Ground state of a quantum tree with four Dirichlet ends

The wires are AB, AC, CD, CF, DE, EG, EH, HI, HJ, JK, JL, AO, DO, KO, KO of length 1. On each, the Hamiltonian is −d²/dx². At an end marked O, ψ = 0. At the vertices A to L, ψ is continuous and its outgoing slopes add up to zero. Bound the lowest level λ₁.

Bounds are rounded outwards (lower ones down, upper ones up), and the tabulated energies are rounded up. Gaps come from the printed bounds.

The total length is 15, and cutting AB, CF, EG, HI or JL would isolate a part from O, so rearrangement onto an interval with one free end gives λ₁ ≥ π²/900 ≥ 0.0109.

The torsion function w solves −w″ = 1. Its vertex values, named after the vertices, obey Σ(own − neighbour's)/ℓ = Σℓ/2, summed over a vertex's wires, of lengths ℓ:

6A − 2B − 2C = 3
−2A + 2B = 1
−2A + 6C − 2D − 2F = 3
−2C + 6D − 2E = 3
−2D + 6E − 2G − 2H = 3
−2C + 2F = 1
−2E + 2G = 1
−2E + 6H − 2I − 2J = 3
−2H + 2I = 1
−2H + 6J − 2K − 2L = 3
−2J + 6K = 3
−2J + 2L = 1

So (A, B, C, D, E, F, G, H, I, J, K, L) = (7, 8, 10, 9, 14, 11, 15, 15, 16, 12, 5, 13)/2.

wire | ℓ | w, with x from the first end | maximum | ∫w | ∫w²
AB | 1 | 7/2 + x − x²/2 | 4 at B | 23/6 | 14.72
AC | 1 | 7/2 + 2x − x²/2 | 5 at C | 13/3 | 18.97
CD | 1 | 5 − x²/2 | 5 at C | 29/6 | 23.38
CF | 1 | 5 + x − x²/2 | 11/2 at F | 16/3 | 28.47
DE | 1 | 9/2 + 3x − x²/2 | 7 at E | 35/6 | 34.55
EG | 1 | 7 + x − x²/2 | 15/2 at G | 22/3 | 53.80
EH | 1 | 7 + x − x²/2 | 15/2 at H | 22/3 | 53.80
HI | 1 | 15/2 + x − x²/2 | 8 at I | 47/6 | 61.38
HJ | 1 | 15/2 − x − x²/2 | 15/2 at H | 41/6 | 46.88
JK | 1 | 6 − 3x − x²/2 | 6 at J | 13/3 | 19.80
JL | 1 | 6 + x − x²/2 | 13/2 at L | 19/3 | 40.13
AO | 1 | 7/2 − 3x − x²/2 | 7/2 at A | 11/6 | 4.38
DO | 1 | 9/2 − 4x − x²/2 | 9/2 at D | 7/3 | 7.13
KO | 1 | 5/2 − 2x − x²/2 | 5/2 at K | 4/3 | 2.30
KO | 1 | 5/2 − 2x − x²/2 | 5/2 at K | 4/3 | 2.30

For a positive function, the least value of −w″/w is a lower bound (Barta), so λ₁ ≥ 1/max w ≥ 0.1250. As a trial state, w gives λ₁ ≤ ∫w/∫w² ≈ 71.00/412.0, at most 0.1724.

Grounding one more vertex (ψ = 0 there) gives a lowest level of at most λ₂. The new torsion function peaks at 7.435 for A, 7.726 for B, 27/4 for C, 11/2 for D, 7/2 for E, 7.329 for F, 133/26 for G, 91/22 for H, 4.675 for I, 47/10 for J, 125/19 for K and 172/29 for L. With E grounded it has A = 5/2, B = 3, C = 3, D = 3/2, F = 7/2, G = 1/2, H = 5/2, I = 3, J = 3, K = 3/2, L = 7/2 and peaks at F and at L, so Barta gives λ₂ ≥ 0.285.

The energy of w is 71.00/412.0 ≈ 0.17233, and its variance is 15/412.0 − 0.17233² ≈ 0.00671. Temple's bound is 0.17233 − 0.00671/(0.285 − 0.17233), so λ₁ ≥ 0.1127, no better than Barta's 0.1250. Each further step solves −v″ = w and replaces w by v. The table gives its energy and variance, and Temple's bound both with λ₂ ≥ 0.285 and with λ₂ ≥ 0.378, which an exact count of levels proves.

step | upper | variance | lower, with 0.285 | with 0.378 | smaller gap/upper | time so far
1 | 0.17234 | 0.00671 | 0.1127 | 0.1397 | 19% | <1 ms
2 | 0.16681 | 0.000206 | 0.16506 | 0.16583 | 0.59% | 2 ms
3 | 0.16615 | 3.23×10⁻⁵ | 0.16587 | 0.16599 | 0.096% | 4 ms
4 | 0.1660259 | 5.94×10⁻⁶ | 0.165975 | 0.165997 | 0.017% | 6 ms